Intermediate Hamiltonians for a Klapisch-type model potential

In the continuum in three dimensions, H = −½∇² + V(r) in atomic units, with V(r) = −(1 + 18e^(−4r) + 2r e^(−2r))/r. Bound the lowest level E with ℓ = 2 and with ℓ = 3, by splitting off a solvable Coulomb Hamiltonian H₀ and projecting the rest on N functions. Errors, in brackets, are relative to the binding energy.

Bounds are rounded outwards (lower ones down, upper ones up), and the Sturmians' κ and Z in the safe direction. Errors come from the printed numbers.

Write H = H₀ + W with W > 0. By Cauchy–Schwarz, W ≥ Σ|i⟩(B⁻¹)ᵢⱼ⟨j| for any N functions, where Bᵢⱼ = ⟨i|1/W|j⟩. Bazley takes H₀'s lowest eigenstates, so the levels are bounded below by those of an N×N matrix, but capped at the first level of H₀ that is left out. Ritz's upper bound uses ⟨i|W|j⟩ in place of B⁻¹. Integrals and eigenvalues are enclosed in interval arithmetic, and errors are measured from the middle of a validated node count's interval. The tables give that matrix's lowest eigenvalue, the cap, and the resulting bounds.

For ℓ = 2, −0.05571058 < E < −0.05571057, and the next level is between −0.03134 and −0.03133. The base potential −19/r leaves W = 18/r − 2e^(−2r) − 18e^(−4r)/r. H₀'s levels begin −361/18, −361/32 and −7.22, and its first two reduced radial functions are r³e^(−19r/3) and (1 − 19r/12)r³e^(−19r/4). In the first, ⟨1/W⟩ ≈ 0.03572696, whose inverse 27.9901 replaces ⟨W⟩ ≈ 29.9607. For N = 2, with normalized functions, B ≈ [[0.0357270, −0.00855753], [−0.00855753, 0.0637254]] and B⁻¹ ≈ [[28.9203, 3.88363], [3.88363, 16.2139]].
N | matrix's lowest | cap | lower | Ritz | lower, next level
1 | 7.935 | −361/32 | −11.3 (20200%) | 9.91 (17900%) | −11.3 (36000%)
2 | 2.546 | −7.22 | −7.22 (12900%) | 2.98 (5450%) | −7.22 (22900%)
3 | 0.988 | −361/72 | −5.02 (8910%) | 1.14 (2150%) | −5.02 (15900%)
4 | 0.4033 | −361/98 | −3.69 (6520%) | 0.462 (929%) | −3.69 (11700%)
6 | 0.0465 | −361/162 | −2.23 (3900%) | 0.059 (206%) | −2.23 (7020%)
The cap sets the lower bound on E at N = 1, 2, 3, 4 and 6.

Bound Coulomb states are not complete, but the Sturmians Sₙ, which are r³ e^(−κr) times Laguerre polynomials orthonormal in the weight 1/r, are. With a base −Z/r, they make H₀ + ½κ² diagonal, with entries κ(n + 3) − Z for n = 0, 1, …. Projecting W on Sₙ/r then proves E ≥ −½κ² if that diagonal plus B⁻¹ is positive, and no omitted entry is negative. Any Z ≥ 19 keeps W positive, and Z is taken about as large as the omitted entries allow. The Ritz column uses its own κ, at which −½κ² is its result, with a safety margin of 0.00002%. For N = 1, κ = 4.75 and Z = 19 give the entries −4.75 and 0, and B⁻¹ ≈ 15.1864 lifts the first to 10. For N = 2, κ = 3.8 and Z = 19 give the entries −7.6, −3.8 and 0. Then B ≈ [[0.0621943, 0.00553488], [0.00553488, 0.0637777]], and the sum [[8.60379, −1.40623], [−1.40623, 12.0015]] has determinant 100.
N | κ | Z | lower | Sturmian Ritz | time
1 | 4.75 | 19 | −11.3 (20200%) | −0.055695 (0.028%) | 40 ms
2 | 3.8 | 19 | −7.22 (12900%) | −0.055696 (0.026%) | 0.1 s
3 | 3.17 | 19 | −5.03 (8930%) | −0.055698 (0.023%) | 0.2 s
4 | 2.72 | 19 | −3.70 (6540%) | −0.055700 (0.019%) | 0.3 s
6 | 2.12 | 19 | −2.25 (3940%) | −0.0557028 (0.014%) | 0.8 s
From below, these Sturmians don't beat the best result with six bound states.

For ℓ = 3, −0.0312510634 < E < −0.0312510633, and the next level is between −0.02001 and −0.02000. With the base −19/r, H₀'s levels begin −361/32, −7.22 and −361/72, and its first two reduced radial functions are r⁴e^(−19r/4) and (1 − 19r/20)r⁴e^(−19r/5). In the first, ⟨1/W⟩ ≈ 0.0551655, whose inverse 18.1273 replaces ⟨W⟩ ≈ 19.7313. For N = 2, with normalized functions, B ≈ [[0.0551655, −0.0146605], [−0.0146605, 0.0933670]] and B⁻¹ ≈ [[18.9166, 2.97029], [2.97029, 11.1768]].
N | matrix's lowest | cap | lower | Ritz | lower, next level
1 | 6.846 | −7.22 | −7.22 (23000%) | 8.46 (27200%) | −7.22 (36000%)
2 | 2.302 | −361/72 | −5.02 (16000%) | 2.70 (8740%) | −5.02 (25000%)
3 | 0.9650 | −361/98 | −3.69 (11700%) | 1.10 (3620%) | −3.69 (18300%)
4 | 0.4478 | −361/128 | −2.83 (8960%) | 0.503 (1710%) | −2.83 (14000%)
6 | 0.1015 | −1.805 | −1.81 (5690%) | 0.115 (468%) | −1.81 (8950%)
The cap sets the lower bound on E at N = 1, 2, 3, 4 and 6.

With Sturmians, the entries are κ(n + 4) − Z. For N = 1, κ = 3.8 and Z = 19 give the entries −3.8 and 0, and B⁻¹ ≈ 17.0803 lifts the first to 13. For N = 2, κ = 3.17 and Z = 19 give the entries −6.32, −3.15 and 0.02. Then B ≈ [[0.05747696, 0.001704683], [0.001704683, 0.05820925]], and the sum [[11.0934, −0.509959], [−0.509959, 14.0443]] has determinant 160.
N | κ | Z | lower | Sturmian Ritz | time
1 | 3.8 | 19 | −7.22 (23000%) | −0.031251043 (0.000065%) | 60 ms
2 | 3.17 | 19 | −5.03 (16000%) | −0.031251044 (0.000062%) | 0.2 s
3 | 2.72 | 19 | −3.70 (11700%) | −0.031251044 (0.000062%) | 0.3 s
4 | 2.38 | 19 | −2.84 (8990%) | −0.031251045 (0.000059%) | 0.4 s
6 | 1.9 | 19 | −1.81 (5690%) | −0.031251047 (0.000052%) | 0.4 s
From below, these Sturmians don't beat the best result with six bound states.